26 + 6 unequal charges on the sphere S³ with the Coulomb repulsion 1/r

32 classical particles lie on the unit sphere in ℝ⁴: 26 of kind A with charge q = 1 and 6 of kind B with charge q = 3. A pair at chord distance r has the energy qq′ times 1/r. Enclose the lowest total energy E₀.

Bounds are rounded outwards (lower ones down, upper ones up). Unless stated otherwise, gaps come from the printed bounds.

With t = x·y = 1 − r²/2, two unit charges have f(t) = 1/(2 − 2t)^(1/2). The zonal polynomials of S³ are P₁ = t, P₂ = (4t² − 1)/3, P₃ = 2t³ − t, P₄ = (16t⁴ − 12t² + 1)/5, … By the addition theorem, Σ_ij z_i z_j P_k(t_ij) ≥ 0 for any weights z.

First take z = q. Then any h = Σ c_k P_k ≤ f with c₁, c₂, … ≥ 0 gives E₀ ≥ [1936c₀ − 80h(1)]/2, as Σq = 44 and Σq² = 80. That is the Delsarte–Yudin problem for M = 121/5 ≈ 24.2 equal particles. If their low multipoles vanished, a particle's partners would have Σ t^j = M⟨t^j⟩ − 1, with the uniform average ⟨t^j⟩, that is −1, 5.05, −1, 2.025, −1, 0.8906, … The best h of degree m touches f at the nodes t of their Gauss or Radau rule, with weights w, and proves 40 Σ w f. The table uses the unrounded t and w.
m | t (w) | f(t) | lower bound
1 | −0.043 (23.2) | 0.6923 | 642.4
2 | −1 (4.43), 0.182 (18.77) | 0.5000, 0.7820 | 675.8
3 | −0.544 (10.73), 0.388 (12.47) | 0.5691, 0.9037 | 695.03
4 | −1 (1.38), −0.367 (11.59), 0.454 (10.22) | 0.5000, 0.6047, 0.9567 | 699.36
5 | −0.814 (3.42), −0.252 (10.5), 0.478 (9.28) | 0.5251, 0.6319, 0.9784 | 700.37

A single h touches f at the same t for all pairs, whatever their charges. Instead give pairs of the kinds a and b their own h_ab = c_ab + Σ G_k[a, b] P_k ≤ f. If the matrices G_k are positive semidefinite, each multipole term T_k = ½ Σ_ij q_i q_j G_k[a_i, a_j] P_k(t_ij) is nonnegative, and E is a constant plus Σ_pairs qq′(f − h_ab) + Σ T_k. A certificate of degree 4, checked in interval arithmetic, is
h_AA = 0.80261 + 0.5318 P₁ + 0.3605 P₂ + 0.2156 P₃ + 0.0842 P₄
h_AB = 0.79609 + 0.4949 P₁ + 0.3032 P₂ + 0.1483 P₃ + 0.0439 P₄
h_BB = 0.78619 + 0.4606 P₁ + 0.2551 P₂ + 0.1036 P₃ + 0.0229 P₄
The G_k pass an exact positivity test, with determinants 2.1×10⁻⁵, 3.3×10⁻⁵, 0.00034, 9.7×10⁻⁷. The constant is qq′c_ab for each pair, less ½q² Σ_k G_k[a, a] for each particle:
E₀ ≥ 325 × 0.80261 + 468 × 0.79609 + 135 × 0.78619 − 13 × 1.1921 − 27 × 0.8422 = 701.31732.

Semidefinite programs give the best certificates. The middle columns are the dual optimum's nearest shell with at least 0.05 partners, as t (partners), and are uncertified.
degree | A around A | A around B | B around B | lower bound | seconds
1 | −0.005 (25) | −0.053 (26) | −0.102 (5) | 642.7 | 0.05
2 | 0.241 (20.7) | 0.167 (20.06) | 0.086 (4.53) | 676.3 | 0.07
4 | 0.57 (9.82) | 0.41 (12.37) | 0.241 (2.85) | 701.36 | 0.1
5 | 0.633 (7.36) | 0.426 (12.28) | 0.225 (2.74) | 703.49 | 0.2
7 | 0.634 (7.09) | 0.468 (10.19) | 0.276 (2.47) | 704.218 | 0.2
12 | 0.636 (6.7) | 0.467 (11.07) | 0.276 (1.98) | 704.229 | 0.4
20 | 0.636 (6.71) | 0.467 (11.03) | 0.276 (2) | 704.230 | 0.7

The best of 800 numerical descents has its nearest pairs in these ranges (up to four in a row).
pairs | t (partners) | energy of all such pairs
A around A | 0.72 to 0.45 (7.08), 0.34 to −0.27 (10.38), −0.43 to −0.59 (4), −0.67 to −1 (3.54) | 256.626
A around B | 0.53 to 0.42 (9.33), 0.15 (0.67), 0.06 (0.67), −0.06 to −0.19 (7.33) | 353.892
B around B | 0.3 to 0.24 (2.67), −0.45 to −0.46 (1), −0.8 (1.33) | 94.050
So 704.230 ≤ E₀ ≤ 704.568. Relative to the correlation energy (the 83.14 saved over random positions), the gap is 5.0% with a single h of degree 5, and with matrices 74% at degree 1, 34% at 2, 3.9% at 4, 1.3% at 5, 0.42% at 7, 0.41% at 12 and 0.41% at 20.

From unrounded values, the last gap comes from f − h on AA pairs (24%), f − h on AB pairs (23%), T₆ (18%), T₇ (16%) and other terms, each no larger (19% in all). In the degree-20 certificate, the top eigenvectors of G₁, G₂, …, times the charges, weight a B 2.71, 2.33, 1.8, 1.13, 0.32, −0.71, −2.15 times as much as an A, against the charge ratio 3.